Delsarte–Yudin bounds for 80 particles on the sphere S⁴ with the Yukawa repulsion exp(−5r)/r

N = 80 classical particles lie on the unit sphere in ℝ⁵, and r is the chord between two. The energy E sums exp(−5r)/r over all 3160 pairs, and E₀ is its minimum.

Bounds are rounded outwards (lower ones down, upper ones up). Gaps come from the printed bounds.

Write exp(−5r)/r as f(t), with t = x·y = 1 − r²/2. The zonal polynomials of S⁴ are P₁ = t, P₂ = (5t² − 1)/4, P₃ = (7t³ − 3t)/4, P₄ = (21t⁴ − 14t² + 1)/8, P₅ = (33t⁵ − 30t³ + 5t)/8, P₆ = (429t⁶ − 495t⁴ + 135t² − 5)/64, P₇ = (715t⁷ − 1001t⁵ + 385t³ − 35t)/64, … By the addition theorem, each structure factor S_k = 1 + (1/40) Σ_pairs P_k(t) is a sum of squares. For h = Σ c_k P_k,
E = 3200 c₀ − 40 h(1) + Σ_pairs (f − h) + 40 Σ_(k≥1) c_k S_k,
so E₀ ≥ 3200 c₀ − 40 h(1) if h ≤ f and c₁, c₂, … ≥ 0.

Where should h touch f? The uniform moments are ⟨t^j⟩ = 0, 1/5, 0, 3/35, 0, 1/21, 0, 1/33, … If S₁ to S_m vanished, a particle's 79 partners would have Σ t^j = 80⟨t^j⟩ − 1 = −1, 15, −1, 41/7, −1, 59/21, −1, 47/33, … up to j = m. Rule m, the Gauss or Radau quadrature for these sums, puts w partners at each root t of a polynomial. As f's derivatives are nonnegative, its Hermite interpolant there is an h ≤ f. Each has c_k ≥ 0, and proves E₀ ≥ 40 Σ w f. The last column is the rule's own 1 + Σ w P_(m+1)(t), which no real configuration can make negative. All entries are calculated from the unrounded t and w.
m | polynomial | t (w) | f(t) | lower bound | S_(m+1)
1 | 79t + 1 | −0.013 (79) | 0.0005708 | 1.80 | −19
2 | (t + 1)(39t − 7) | −1 (12.87), 7/39 (66.13) | 2.270×10⁻⁵, 0.001290 | 3.42 | −20
3 | 37t² + 2t − 7 | −0.463 (38.2), 0.409 (40.8) | 0.0001129, 0.004002 | 6.70 | −7.8
4 | (t + 1)(49t² − 10t − 7) | −1 (3.69), −0.289 (44.03), 0.494 (31.28) | 2.270×10⁻⁵, 0.0002028, 0.006483 | 8.47 | −7.7
5 | 42t³ + 7t² − 16t − 1 | −0.677 (16.55), −0.061 (40.27), 0.572 (22.17) | 5.755×10⁻⁵, 0.0004706, 0.01059 | 10.187 | −2.9
6 | (t + 1)(105t³ − 7t² − 35t + 1) | −1 (1.26), −0.560 (21.89), 0.028 (36.66), 0.598 (19.19) | 2.270×10⁻⁵, 8.280×10⁻⁵, 0.0006743, 0.01257 | 10.710 | −1.3
7 | 63t⁴ + 42t³ − 28t² − 14t + 1 | −0.858 (4.14), −0.478 (22.42), 0.064 (34.12), 0.605 (18.32) | 3.385×10⁻⁵, 0.0001075, 0.0007816, 0.01318 | 10.826 | 3.3
At m = 8, the rule has a root outside (−1, 1). Rule 7 has S₉ = 4.2, S₁₀ = −1.7, S₁₁ = −0.76, S₁₂ = 2.0, S₁₃ = 0.95.

For an explicit h of degree 7, round the nodes to −0.9, −0.9, −0.5, −0.5, 0.1, 0.1, 0.6, 0.6 (doubled where h is tangent). Calculated unrounded and shown to 7 decimals, f's divided differences are
order 0: 0.00003, 0.00003, 0.0001001, 0.0001001, 0.00091, 0.00091, 0.0127712, 0.0127712
order 1: 0.0000848, 0.0001752, 0.0003223, 0.0013498, 0.0038968, 0.0237224, 0.087357
order 2: 0.0002259, 0.0003677, 0.0017126, 0.004245, 0.0396512, 0.1272693
order 3: 0.0003545, 0.0013449, 0.0042206, 0.0321875, 0.175236
order 4: 0.0009905, 0.0028757, 0.0254245, 0.1300441
order 5: 0.0018852, 0.0150325, 0.0951088
order 6: 0.0087649, 0.0533842
order 7: 0.0297462
h = 0.00003 + 0.0000848(t + 0.9) + 0.0002259(t + 0.9)² + 0.0003545(t + 0.9)²(t + 0.5) + 0.0009905(t + 0.9)²(t + 0.5)² + 0.0018852(t + 0.9)²(t + 0.5)²(t − 0.1) + 0.0087649(t + 0.9)²(t + 0.5)²(t − 0.1)² + 0.0297462(t + 0.9)²(t + 0.5)²(t − 0.1)²(t − 0.6)
= 0.0005769 + 0.0028034t + 0.00507t² + 0.0008666t³ + 0.0063974t⁴ + 0.0469835t⁵ + 0.0682573t⁶ + 0.0297462t⁷
= 0.0053896 + 0.0188684 P₁ + 0.0322888 P₂ + 0.0373832 P₃ + 0.0324403 P₄ + 0.0214856 P₅ + 0.0101829 P₆ + 0.0026626 P₇.
Here f − h = (t + 0.9)²(t + 0.5)²(t − 0.1)²(t − 0.6)² f⁽⁸⁾(ξ)/40320 ≥ 0, h(1) = 0.160701 and E₀ ≥ 10.81.

Rule 7 violates S₁₀ ≥ 0. Linear programs go further, with h ≤ f proved in interval arithmetic.
degree | k > 7 held at S_k ≈ 0 | nearest shells t (w) with w ≥ 0.01, uncertified | lower bound | next S_k ≤ −0.002 (k ≤ 24) | seconds
10 | 10 | −0.445 (21.02), 0.071 (33.39), 0.605 (18.21) | 10.836 | S₁₁ = −2.2 | 0.08
11 | 10, 11 | −0.268 (13.79), 0.095 (29.74), 0.607 (17.94) | 10.858 | S₁₂ = −0.49 | 0.09
12 | 10, 11, 12 | −0.221 (13.59), 0.103 (28.3), 0.608 (17.87) | 10.863 | S₁₉ = −0.39 | 0.08
19 | 10, 11, 12, 19 | −0.219 (13.56), 0.104 (28.23), 0.608 (17.87) | 10.863 | – | 0.1

The best of 1000 numerical descents has, numerically, 8 kinds of site, with t from −1 to 0.723. Its verified energy gives 10.863 ≤ E₀ ≤ 11.037. Relative to the upper bound, the gap is 84% at degree 1, 69% at 2, 39% at 3, 23% at 4, 7.7% at 5, 3.0% at 6, 1.9% at 7, 1.8% at 10, 1.6% at 11, 1.6% at 12 and 1.6% at 19.

Of the remaining gap of 0.174, Σ (f − h) supplies 57.3% (all shares are uncertified, and from unrounded values). Here the trial's pairs are assigned to the relaxed optimum's nearest shell in t:
r | partners, relaxed | partners, trial | share of gap
0.886 | 17.9 | 18.05 | 47.2%
1.339 | 28.2 | 32.1 | 9.4%
1.561 | 13.6 | 9.95 | 0.1%
1.772 | 16.9 | 17.6 | 0.5%
1.937 | 1.86 | 0.35 | under 0.1%
1.991 | 0.55 | 0.95 | 0.1%
The S_k supply 42.7%, with 3.9% from those that the next table leaves out. Forbidding P_k at degree 19 adds the last column to the relative gap. A 0 means zero within the solvers' tolerance.
k | c_k | relaxed S_k | trial S_k | share of gap | loss
1 | 0.0190 | 0 | 0 | 0% | 95%
2 | 0.0326 | 0 | 0.00069 | 0.5% | 77%
5 | 0.0220 | 0 | 0.0035 | 1.8% | 19%
6 | 0.0105 | 0 | 0.019 | 4.7% | 4.9%
7 | 0.00291 | 0 | 0.19 | 12.4% | 0.68%
8 | 0 | 4.0 | 4.6 | 0% | 0
9 | 0 | 2.2 | 0.31 | 0% | 0
10 | 0.000584 | 0 | 1.0 | 13.5% | 0.20%
12 | 0.000255 | 0 | 1.0 | 5.9% | 0.039%

No slack term can exceed the gap, so a ground state has every r ≥ 0.42 (by interval bounds on the last f − h; the trial's least is 0.744) and S₁ ≤ 0.174/(40c₁) ≤ 0.23, or |Σx| ≤ 4.3.